Raising a 2-RDM bound without knowing the answer: three Si–H σ bonds and one Si–Si σ bond of disilane with its Si1–Si2 bond stretched to 3.40 Å

Disilane (H₆Si₂, SMILES [SiH3][SiH3], with its heavy atoms numbered from the left), with its Si1–Si2 bond stretched from 2.31 to 3.40 Å. Bond lengths in Å: Si1–H3, Si1–H4, Si2–H8 1.47. We keep 8 electrons in 8 localized RHF/6-31G orbitals, and freeze the other 26. Filled in the mean field: 1 = σ(Si1–H3), 2 = σ(Si1–H4), 3 = σ(Si2–H8), 4 = σ(Si1–Si2). Empty: 5 = σ*(Si1–Si2), 6 = σ*(Si1–H3), 7 = σ*(Si1–H4), 8 = σ*(Si2–H8).

H = Σ h_pq E_pq + ½ Σ (pq|rs)(E_pq E_rs − δ_qr E_ps), where E_pq = a_p†a_q + b_p†b_q, and a and b annihilate up and down electrons. Our bounds are for this finite model, defined by these rounded integrals, with h_pq = h_qp, (pq|rs) = (qp|rs) = (rs|pq) and all others zero. Repulsion integrals under 12 were replaced by their mean field. All energies are in millihartree.
h11 = −2379, h22 = −2361, h33 = −2054, h44 = −2056, h55 = −1880, h66 = −1750, h77 = −1743, h88 = −1421, h12 = −77, h13 = 2, h14 = −47, h15 = −46, h16 = −62, h17 = −68, h23 = 5, h24 = −47, h25 = −22, h26 = −68, h27 = −62, h34 = −47, h35 = 46, h38 = 26, h45 = −148, h46 = −54, h47 = −54, h48 = −54, h56 = −18, h57 = −18, h58 = 52, h67 = −67, h68 = −12, h78 = 22
(11|11) = 563, (11|22) = 276, (11|33) = 122, (11|44) = 227, (11|55) = 237, (11|66) = 493, (11|77) = 295, (11|88) = 125, (22|22) = 563, (22|33) = 114, (22|44) = 227, (22|55) = 237, (22|66) = 295, (22|77) = 493, (22|88) = 122, (33|33) = 563, (33|44) = 227, (33|55) = 237, (33|66) = 125, (33|77) = 122, (33|88) = 493, (44|44) = 341, (44|55) = 313, (44|66) = 239, (44|77) = 239, (44|88) = 239, (55|55) = 310, (55|66) = 245, (55|77) = 245, (55|88) = 245, (66|66) = 474, (66|77) = 306, (66|88) = 130, (77|77) = 474, (77|88) = 129, (88|88) = 474
(15|15) = 14, (16|16) = 124, (17|17) = 17, (25|25) = 14, (26|26) = 17, (27|27) = 124, (35|35) = 14, (38|38) = 124, (45|45) = 93, (46|46) = 14, (47|47) = 14, (48|48) = 14, (56|56) = 14, (57|57) = 14, (58|58) = 14, (67|67) = 19
(11|15) = −17, (11|16) = −88, (11|26) = 34, (11|27) = 44, (11|35) = −12, (11|45) = 74, (11|46) = 34, (11|56) = 20, (11|57) = −17, (11|67) = 23, (22|16) = 44, (22|17) = 34, (22|25) = −17, (22|27) = −88, (22|45) = 74, (22|47) = 34, (22|56) = −17, (22|57) = 20, (22|67) = 23, (33|15) = 12, (33|35) = 17, (33|38) = −88, (33|45) = −74, (33|48) = 34, (33|58) = −20, (44|15) = 19, (44|16) = 31, (44|25) = 19, (44|27) = 31, (44|35) = −19, (44|38) = 31, (55|15) = 13, (55|16) = 31, (55|25) = 13, (55|27) = 31, (55|35) = −13, (55|38) = 31, (66|15) = −13, (66|16) = −78, (66|26) = 23, (66|27) = 42, (66|35) = −13, (66|45) = 76, (66|46) = 23, (66|56) = 12, (66|67) = 14, (77|16) = 42, (77|17) = 23, (77|25) = −13, (77|27) = −78, (77|35) = −12, (77|45) = 76, (77|47) = 23, (77|57) = 12, (77|67) = 14, (88|15) = 13, (88|25) = 12, (88|35) = 13, (88|38) = −78, (88|45) = −76, (88|48) = 23, (88|58) = −12
(14|16) = 13, (15|16) = 14, (16|45) = 15, (17|67) = 14, (24|27) = 13, (25|27) = 14, (26|67) = 14, (27|45) = 15, (34|38) = 13, (35|38) = −14, (38|45) = −15, (46|56) = 13, (47|57) = 13, (48|58) = −13

We want a good lower bound on the energy E of the lowest singlet, and will compare with a trial state only at the end. The variational 2-RDM (two-electron reduced density matrix) lower bound, or bootstrap, is a semidefinite program. Its unknowns are the one- and two-body moments (expectation values), and it minimizes ⟨H⟩ under conditions that the true state meets. The moments that it finds, the minimizer, need not be those of any state. They can be taken real, and averaged over spin rotations. We start with the sum rules ⟨N⟩ = 8, ⟨E_pq N⟩ = 8⟨E_pq⟩ and ⟨S²⟩ = 0, and with ⟨O†O⟩ ≥ 0 for every O that removes two electrons (the P condition), adds two (Q) or moves one (G). At each step we try further conditions, going on to larger ones, up to a limit, if none gains much. We shortlist them by their results, and from that list keep the cheapest that gains at least nine tenths as much as the best.

For orbital 1, say, α1 = a1†a1, β1 = b1†b1, α1′ = 1 − α1, n1 = E11, m1 = 2 − n1, S1 is its spin, and z1, s1 and d1 project on zero, single and double occupation. Numbers are computed in floating point unless they are called proved. Proved bounds are rounded outwards. Unproved energies and gains can be off by 1 in their last digit, as we round them so that they add up. Working uses the printed numbers, an expectation value given without working uses the unrounded moments, and a 0 may be a small number rounded.

Step 1. P, Q and G give −10967.982. We show a few of the moments, rounded, in units of 10⁻⁵.
moment | meaning | minimizer
n5 | electrons in σ*(Si1–Si2) | 14486
m4 | holes in σ(Si1–Si2) | 13543
m2 | holes in σ(Si1–H4) | 2874
m4n5 | holes in σ(Si1–Si2) times electrons in σ*(Si1–Si2) | 26756
m2n7 | holes in σ(Si1–H4) times electrons in σ*(Si1–H4) | 5022
m1n6 | holes in σ(Si1–H3) times electrons in σ*(Si1–H3) | 4871
S3·S4 | spin correlation of σ(Si2–H8) and σ(Si1–Si2) | −114
S2·S4 | spin correlation of σ(Si1–H4) and σ(Si1–Si2) | −96
S1·S4 | spin correlation of σ(Si1–H3) and σ(Si1–Si2) | −91
E54² | a pair from σ(Si1–Si2) to σ*(Si1–Si2) | −48501
E72² | a pair from σ(Si1–H4) to σ*(Si1–H4) | −21104
E61² | a pair from σ(Si1–H3) to σ*(Si1–H3) | −20744

Erdahl's T1 condition is ⟨O†O + OO†⟩ ≥ 0 for any sum O of products of three annihilators. The three-body terms cancel. T2 is like T1, but for products of a creator followed by two annihilators. The negative eigenvalues of the whole T1 matrix, over spin orbitals, add up to −30505 in those units, with most weight on products of the orbitals 457 (5%), 456 (5%), 127 (4%) and 126 (4%). Those of T2 add up to −136858, led by 2†45 (2%), 1†45 (2%), 6†27 (1%) and 3†45 (1%).

To find the numbered tests, we scan thousands of simple inequalities at the minimizer, and pick a few that it breaks, favouring short ones with a large estimated gain.

(1) This tests the amplitude for moving a pair from σ(Si2–H8) to σ(Si1–Si2) with the T1 operators u = a3b3a8 and v = a4b4a8, writing (u,v) for ⟨u†v + vu†⟩.
(u,u) = ⟨α3β3α8 + α3′β3′α8′⟩ = ⟨½ n8 + z3 − ½ m3n8⟩ = ½(2333) + 1195 − ½(4580) = 71.5
(v,v) = ⟨α4β4α8 + α4′β4′α8′⟩ = ⟨½ n8 + z4 − ½ m4n8⟩ = ½(2333) + 6533 − ½(1636) = 6881.5
(u,v) = ⟨a4†b4†b3a3⟩ = ⟨½ E43²⟩ = ½(1907) = 953.5
For O = 9u − v, (O,O) = 81(71.5) + 6881.5 − 18(953.5) = −4490, which is impossible.

Braces limit O to some orbitals. Three sets in braces give the orbitals for each of O's three factors. Doublet or quartet limits O to that spin. We can ask that a few orbitals have a positive reduced density matrix, with only the electron numbers and spins that the other orbitals can complete. Its higher moments are new unknowns, shared with any other condition on those orbitals. Three-positivity is ⟨O†O⟩ ≥ 0 for every O with terms of degree one and three, with the three-body moments as new unknowns.
A condition's cost is its number of Lagrange multipliers: one for an equation or inequality, and r(r + 1)/2 for each spin block with r rows, which makes 6304 for P, Q and G. Its least eigenvalue is that of its matrix at the current minimizer, in the moments' units, with a row for each distinct product of operators. Its gain is the rise in the bound when we add it and solve again. A density matrix has a row for each allowed state. Higher moments are chosen to make the least eigenvalue as large as possible, even where kept conditions share them.
To search for good orbitals for a type of condition, we estimate the gains of many choices, solve with up to three of the most promising, and list the best. Other candidates may just take the orbitals of a numbered test. In all we solve with 11 conditions, and list 7.
condition | cost | least eigenvalue | gain
T1 on {8}{3,4}{3,4} | 11 | −72 | 0.070
T1 on {3,4,8} | 37 | −94 | 0.171
quartet T2 on {2,5,6,7}†{1,6,7}{5,6,7} | 300 | −401 | 0.614
T1 on {6}{1,5,6,7}{1,2,4,5,7} | 396 | −272 | 0.639
density matrices of {1,5,7}, {1,6,7}, {2,6,7} and {5,6,7} | 420 | −50 | 0.642
T2 on {5,6,7} | 423 | −409 | 0.396
three-positivity on {5,6,7} | 1094 | −236 | 0.397
We keep quartet T2 on {2,5,6,7}†{1,6,7}{5,6,7}, and the bound rises to −10967.368.

Step 2. The unit is now 10⁻⁴. From here on we mostly pick moments that have changed a lot, or that a test below depends on.
moment | meaning | last minimizer | minimizer
z2 | σ(Si1–H4) empty | 133 | 128
m2n6 | holes in σ(Si1–H4) times electrons in σ*(Si1–H3) | 176 | 69
m3n6 | holes in σ(Si2–H8) times electrons in σ*(Si1–H3) | 69 | 39
n6n7 | electrons in σ*(Si1–H3) times electrons in σ*(Si1–H4) | 195 | 63
E21 | an electron from σ(Si1–H3) to σ(Si1–H4) | 23 | 32

The negative eigenvalues of T1 add up to −2563, led by 247 (5%), 458 (5%), 156 (4%) and 245 (4%). Those of T2 add up to −11276, led by 5†27 (2%), 1†45 (2%), 4†16 (2%) and 2†45 (2%).

(2) An odd number of electrons in σ(Si2–H8), σ*(Si1–H3) and σ*(Si2–H8) leaves a net spin. With Y = m3 + n6 − n8 − 1 and T = S3 + S6 + S8, Y + 2Tz is odd, so its square is at least 1, and averaging over rotations gives 3Y² + 4T² ≥ 3.
⟨Y²⟩ = ⟨1 − m3 − n6 + 3 n8 + 2 z3 + 2 d6 + 2 d8 + 2 m3n6 − 2 m3n8 − 2 n6n8⟩ = 10000 − 265 − 238 + 3(234) + 2(120) + 2(113) + 2(113) + 2(39) − 2(458) − 2(64) = 9925
⟨T²⟩ = ⟨¾ s3 + ¾ s6 + ¾ s8 + 2 S3·S6 + 2 S3·S8 + 2 S6·S8⟩ = ¾(25) + ¾(12) + ¾(9) + 2(−1) + 2(0) + 2(0) = 32.5
⟨3Y² + 4T² − 3⟩ = 3(9925) + 4(32.5) − 30000 = −95, which is impossible.

(3) This tests the amplitude for moving a pair from σ(Si1–H4) to σ(Si1–Si2) with the T1 operators u = a2b2a7 and v = a4b4a7.
(u,u) = ⟨α2β2α7 + α2′β2′α7′⟩ = ⟨½ n7 + z2 − ½ m2n7⟩ = ½(249) + 128 − ½(485) = 10
(v,v) = ⟨α4β4α7 + α4′β4′α7′⟩ = ⟨½ n7 + z4 − ½ m4n7⟩ = ½(249) + 648 − ½(183) = 681
(u,v) = ⟨a4†b4†b2a2⟩ = ⟨½ E42²⟩ = ½(199) = 99.5
For O = 8u − v, (O,O) = 64(10) + 681 − 16(99.5) = −271, which is impossible.

We solve with 11 conditions, and list 7.
condition | cost | least eigenvalue | gain
(3) alone | 1 | – | 0.019
density matrix of {3,6,8} | 105 | −0.29 | 0.004
density matrices of {2,3,5}, {3,4,8} and {3,5,8} | 315 | −3.0 | 0.543
T2 on {2,3,5} | 423 | −22 | 0.120
quartet T2 on {3,4,8}†{2,4,5,8}{3,4,5,8} | 465 | −27 | 0.343
T1 on {1,2,5,6,7} | 875 | −19 | 0.807
three-positivity on {3,5,8} | 1094 | −17 | 0.397
We keep T1 on {1,2,5,6,7}, and the bound rises to −10966.561.

Step 3.
moment | meaning | last minimizer | minimizer
m1n7 | holes in σ(Si1–H3) times electrons in σ*(Si1–H4) | 97 | 43
m3n5 | holes in σ(Si2–H8) times electrons in σ*(Si1–Si2) | 251 | 258
n5n8 | electrons in σ*(Si1–Si2) times electrons in σ*(Si2–H8) | 184 | 159
n6n7 | electrons in σ*(Si1–H3) times electrons in σ*(Si1–H4) | 63 | 22
E42 | an electron from σ(Si1–H4) to σ(Si1–Si2) | 142 | 154

The negative eigenvalues of T1 add up to −2200, led by 458 (6%), 358 (6%), 457 (5%) and 238 (5%). Those of T2 add up to −9396, led by 3†45 (2%), 4†38 (2%), 2†45 (2%) and 5†27 (2%).

(4) An odd number of electrons in σ(Si2–H8), σ*(Si1–Si2) and σ*(Si2–H8) leaves a net spin. With Y = m3 − n5 − n8 + 1 and T = S3 + S5 + S8, Y + 2Tz is odd, so 3Y² + 4T² ≥ 3.
⟨Y²⟩ = ⟨1 + 3 m3 − n5 − n8 + 2 z3 + 2 d5 + 2 d8 − 2 m3n5 − 2 m3n8 + 2 n5n8⟩ = 10000 + 3(265) − 1440 − 233 + 2(120) + 2(699) + 2(112) − 2(258) − 2(457) + 2(159) = 9872
⟨T²⟩ = ⟨¾ s3 + ¾ s5 + ¾ s8 + 2 S3·S5 + 2 S3·S8 + 2 S5·S8⟩ = ¾(25) + ¾(43) + ¾(9) + 2(−6) + 2(0) + 2(−5) ≈ 36
⟨3Y² + 4T² − 3⟩ = 3(9872) + 4(36) − 30000 = −240, which is impossible.

We solve with 8 conditions, and list 5.
condition | cost | least eigenvalue | gain
(4) alone | 1 | – | 0.049
density matrices of {2,3,5}, {3,4,8} and {3,5,8} | 315 | −3.1 | 0.565
three-positivity on {3,5,8} | 1094 | −15 | 0.428
T1 on {2,3,8}{4,5,8}{1,2,3,4,8} | 1446 | −30 | 0.644
T2 on {3,4,5,8} | 2380 | −45 | 0.500
We keep T1 on {2,3,8}{4,5,8}{1,2,3,4,8}, and the bound rises to −10965.917.

Step 4.
moment | meaning | last minimizer | minimizer
m3m4 | holes in σ(Si2–H8) times holes in σ(Si1–Si2) | 220 | 80
m4n8 | holes in σ(Si1–Si2) times electrons in σ*(Si2–H8) | 175 | 70
n7n8 | electrons in σ*(Si1–H4) times electrons in σ*(Si2–H8) | 181 | 61
E85² | a pair from σ*(Si1–Si2) to σ*(Si2–H8) | 177 | 93
E43E85 | electrons from σ(Si2–H8) to σ(Si1–Si2) and from σ*(Si1–Si2) to σ*(Si2–H8) | −120 | −31

The negative eigenvalues of T1 add up to −1138, led by 245 (6%), 267 (6%), 145 (6%) and 167 (5%). Those of T2 add up to −4864, led by 2†45 (2%), 7†45 (2%), 5†27 (2%) and 4†16 (2%).

We solve with 7 conditions, and list 4.
condition | cost | least eigenvalue | gain
density matrices of {2,3,5}, {3,4,8} and {3,5,8} | 315 | −1.6 | 0.107
three-positivity on {2,3,5} | 1094 | −5.7 | 0.035
T1 on {6,7}{1,2,4,5}{1,2,4,5,6,7} | 1312 | −16 | 0.434
quartet T2 on {1,2,4,5,6}†{1,4,5,6,7}{2,4,5,6,7} | 2850 | −20 | 0.503
We keep quartet T2 on {1,2,4,5,6}†{1,4,5,6,7}{2,4,5,6,7}, and the bound rises to −10965.414.

Step 5.
moment | meaning | last minimizer | minimizer
m1m4 | holes in σ(Si1–H3) times holes in σ(Si1–Si2) | 134 | 77
m1n5 | holes in σ(Si1–H3) times electrons in σ*(Si1–Si2) | 190 | 129
m3n5 | holes in σ(Si2–H8) times electrons in σ*(Si1–Si2) | 158 | 172
n7n8 | electrons in σ*(Si1–H4) times electrons in σ*(Si2–H8) | 61 | 48
E53 | an electron from σ(Si2–H8) to σ*(Si1–Si2) | −261 | −264

The negative eigenvalues of T1 add up to −796, led by 378 (7%), 245 (6%), 345 (6%) and 278 (6%).

(5) This tests the amplitude for moving an electron from σ(Si2–H8) to σ(Si1–Si2) with the T1 operators u = a3a5a8, v = a3a7a8 and w = a4a7a8.
(u,u) = ⟨α3α5α8 + α3′α5′α8′⟩ = ⟨½ m3 − ¼ m3n5 − ¼ m3n8 + ¼ n5n8 + ⅓ S3·S5 + ⅓ S3·S8 + ⅓ S5·S8⟩ = 1
(v,v) = ⟨α3α7α8 + α3′α7′α8′⟩ = ⟨½ m3 − ¼ m3n7 − ¼ m3n8 + ¼ n7n8 + ⅓ S3·S7 + ⅓ S3·S8 + ⅓ S7·S8⟩ = 10
(w,w) = ⟨α4α7α8 + α4′α7′α8′⟩ = ⟨½ m4 − ¼ m4n7 − ¼ m4n8 + ¼ n7n8 + ⅓ S4·S7 + ⅓ S4·S8 + ⅓ S7·S8⟩ = 637
(u,v) = ⟨−a7†a5α3′ + a7†a5α8⟩ = ⟨−⅙ E75m3 + ⅙ E75n8 − ⅙ E73E35 − ⅙ E85E78⟩ = −7
(u,w) = ⟨a4†a7†a5a3⟩ = ⟨⅙ E43E75 − ⅙ E73E45⟩ = 12
(v,w) = ⟨−a4†a3 + a4†a3α7 + a4†a3α8⟩ = ⟨−½ E43 + ⅙ E43n7 + ⅙ E43n8 − ⅙ E73E47 − ⅙ E83E48⟩ = −81
For O = 9u + 9v + w, (O,O) = 81(1) + 81(10) + 637 + 162(−7) + 18(12) + 18(−81) = −848, which is impossible.

We solve with 7 conditions, and list 5.
condition | cost | least eigenvalue | gain
(5) alone | 1 | – | 0.010
T1 on {8}{3,4}{5,7} | 46 | −5.9 | 0.011
three-positivity on {2,3,5} | 1094 | −7.1 | 0.053
density matrices of {2,3,4,5} and {2,4,5,7} | 1890 | −0.53 | 0.397
T1 on {1,2,4,5,6,7} | 2695 | −9.1 | 0.312
We keep the density matrices of {2,3,4,5} and {2,4,5,7}, and the bound rises to −10965.017.

We stop here, at our limit of five steps.

How much is still missing? The bound has risen by 2.965, while the sum of T2's negative eigenvalues, in units of 10⁻³, has gone from −1369 to −255. But that sum can't see what T2 itself misses, so a small one doesn't mean a small gap. To know, we need an upper bound.
A configuration lists the number of electrons in each orbital. The upper bound comes from a trial state, here the lowest singlet eigenvector, at −10964.003. Its main configurations, with their weights rounded down, are 22220000 90.0%, 22202000 6.0%, 20220020 0.91%, 02220200 0.90%, 22020002 0.89%, 22112000 0.13%. So the gap was 3.979 and is now 1.014, with 75% of it closed.

T2′ extends T2 by letting each of its two squares add its own single annihilators, on any of the same orbitals, to O.
These five additions cost 7361. Leaving out each addition in turn would lose 0.001, 0.187, 0.359, 0.477 and 0.397. For comparison, P, Q and G would leave 0.699 with all of T1 at a cost of 15792, or 0.042 with all of T2′ at a cost of 164856.

For the conditions that we kept, the Lagrange multipliers write H as a constant plus terms with nonnegative expectation values (a sum-of-squares certificate, too long to print). Rounding them and the trial state, checking in exact arithmetic and rounding the result outwards proves −10965.017 ≤ E ≤ −10964.002.
Evaluating the certificate in the trial state shows where the remaining gap is, rounded so as to add up: 0.074 in P, 0.067 in Q, 0.340 in G, 0.009 in quartet T2 on {2,5,6,7}†{1,6,7}{5,6,7}, 0.106 in T1 on {1,2,5,6,7}, 0.046 in T1 on {2,3,8}{4,5,8}{1,2,3,4,8}, 0.167 in quartet T2 on {1,2,4,5,6}†{1,4,5,6,7}{2,4,5,6,7} and 0.205 in the density matrices of {2,3,4,5} and {2,4,5,7}.